Sobolev's inequality for an ellipsoidal well

A particle in three dimensions has H = −∇² − λv (ħ²/2m = 1), with v = s²/(s² + 1)⁴ and s² = x² − xy + 4y² − yz + 9z². Enclose the coupling λ* above which it binds.

Bounds are rounded outwards (lower ones down, upper ones up). Their gap and ratio come from the rounded numbers as printed.

Sobolev's inequality ∫|∇ψ|² ≥ 3(π/2)^(4/3)‖ψ‖₆² and Hölder's exclude binding while λ(∫v^(3/2))^(2/3) ≤ 3(π/2)^(4/3). The form s² has the matrix [[1, −1/2, 0], [−1/2, 4, −1/2], [0, −1/2, 9]], with determinant 67/2 and trace 14. As ∫s²v^(3/2) ds = 1/60, ∫v^(3/2) = 4π·(1/60)/√(67/2) = √134·π/1005, and λ* ≥ 3(15075π²/32)^(1/3) > 50.07.

For a trial function f(s), cut off far out, |∇s|² averages to a third of the trace. Here f = 1/√(s² + 1) has ∫s²f′² ds = 3π/16 and ∫s²vf² ds = 3π/256, so λ* ≤ (14/3)·(3π/16)/(3π/256) = 224/3 < 74.67.

So 50.07 ≤ λ* ≤ 74.67, a gap of 33% of the upper bound. The bounds' ratio is 1.49, of which a factor 1.45 is the arithmetic over the geometric mean of the matrix's eigenvalues.